Young-diagram inequalities for an SU(3) strip with four sites, two pentagons and one hexagon per cell

For each n ∈ ℤ, the sites aₙ, bₙ, cₙ and dₙ have three states (colours), P swaps two sites, and

H = Σₙ [P(aₙ, bₙ) + P(bₙ, cₙ) + P(aₙ, aₙ₊₁) + P(cₙ, cₙ₊₁) + P(bₙ, dₙ) + P(dₙ, bₙ₊₁)].

Bound the ground-state energy per cell, e, in exact rationals.

Bounds are rounded outwards (lower ones down, upper ones up), but values after ≈ are rounded to the nearest. The gap and percentages come from the printed bounds.

Averaged over n, let x = ⟨P(aₙ, bₙ) + P(bₙ, cₙ)⟩/2, y = ⟨P(aₙ, aₙ₊₁) + P(cₙ, cₙ₊₁)⟩/2 and z = ⟨P(bₙ, dₙ) + P(dₙ, bₙ₊₁)⟩/2, so that e = 2x + 2y + 2z. A block here is two groups of sites, with one coupling inside each and one between them. The sum P(A) of all swaps in a group equals Σ(column − row) over the boxes of its Young diagram, which has at most three rows and is written by row lengths. The swaps across are P(A; B) = P(A ∪ B) − P(A) − P(B), and α⊗β → γ gives the diagrams of A, B and A ∪ B. A block's lowest level, averaged over its images under the lattice's symmetries, is a linear inequality on the means, and a linear program combines these.

Single bonds give x ≥ −1, y ≥ −1 and z ≥ −1, so e ≥ −2 − 2 − 2 = −6. Such blocks of three gain nothing in x, y and z alone.

Blocks of four sites:
- P(a₁, b₂, a₃; a₂) is least for [21]⊗[1] → [211], at −2 − 0 = −2, so x + 2y ≥ −2 (the last optimum had −3).
- P(d₁, a₂, d₂; b₂) is least for [21]⊗[1] → [211], at −2 − 0 = −2, so x + 2z ≥ −2 (was −3).
Then e = (x + 2y) + (x + 2z) ≥ −2 − 2 = −4. An optimal point is x = 0, y = −1, z = −1. Such blocks of five or six gain nothing in x, y and z alone.

Bring in the uncoupled p = ⟨P(bₙ, bₙ₊₁)⟩, which must cancel in the end:
- P(d₁, a₂, c₂, d₂; b₂) is least for [22]⊗[1] → [221], at −2 − 0 = −2, tied with [31]⊗[1] → [311], so x + z ≥ −1.
- P(b₁, d₁, a₂, c₂, d₂; b₂) is least for [32]⊗[1] → [321], at 0 − 2 = −2, tied with [41]⊗[1] → [411], so 2x + 2z + p ≥ −2.
- 2P(b₁, b₂; d₁) − P(b₁, b₂) is least for [11]⊗[1] → [111], at 2(−3 + 1) − (−1) = −3, tied with [2]⊗[1] → [21], so 4z − p ≥ −3.
Then e = (x + 2y) + (1/2)(x + z) + (1/4)(2x + 2z + p) + (1/4)(4z − p) ≥ −2 − 1/2 − 1/2 − 3/4 = −15/4 = −3.75. An optimal point is x = −1/4, y = −7/8, z = −3/4, p = 0.

All two-group blocks of up to six among nine consecutive sites (ordered a₁, b₁, c₁, d₁, a₂, …), with 16 unknowns, stay at −15/4. The uncoupled p was picked with hindsight, by trying subsets of the means in this program's certificate.

From above, take products of antisymmetrized blocks. A swap is −1 inside one, and between blocks its mean is the chance of equal colours. Periods of 1, 2 and 3 cells were searched.
- Single sites, repeated every two cells: give colour 1 to a₁, c₁, d₁, d₂, colour 2 to b₁, a₂, c₂ and colour 3 to b₂. Then x = 0, y = 0 and z = 0, so e ≤ 0.
- Pairs, repeated every three cells: antisymmetrize b₁d₁ in colours {1, 2}, a₂a₃ in colours {1, 2}, c₂c₃ in colours {1, 2} and b₃d₃ in colours {2, 3}; give colour 1 to d₂ and colour 3 to a₁, c₁, b₂. Then x = (4×0 + 2×1/4)/6 = 1/12, y = (4×0 − 2×1)/6 = −1/3 and z = (−2×1 + 3×0 + 1/4)/6 = −7/24, so e ≤ −13/12 ≈ −1.0833.
- Up to three sites, repeated every three cells: antisymmetrize a₁a₂a₃ in a singlet, b₁c₁d₁ in a singlet, b₂c₂d₂ in a singlet and b₃c₃d₃ in a singlet. Then x = (3×1/3 − 3×1)/6 = −1/3, y = (−2×1 + 4×1/3)/6 = −1/9 and z = (−3×1 + 3×1/3)/6 = −1/3, so e ≤ −14/9 ≈ −1.5556.

Numerically, weighted clusters of 9 sites certify e ≥ −3.532 (0.3 s for the best cluster tried), and a matrix-product state of bond dimension 32 certifies e ≤ −2.621 (5 s). The gap between the rational bounds −15/4 and −14/9 is 2.19, about 47% of the best upper bound's depth below the infinite-temperature energy of 2.

The matrix-product state has x = −0.301, y = −0.469, z = −0.541 and p = 0.286 (uncertified).

With coupling J on the z bonds, e = 2x + 2y + 2Jz. Leaving out the uncoupled pairs, the inequalities above give:

J | optimal x, y, z | e ≥
0 to 1/2 | −1, −1/2, 0 | −3
1/2 to 4 | 0, −1, −1 | −2 − 2J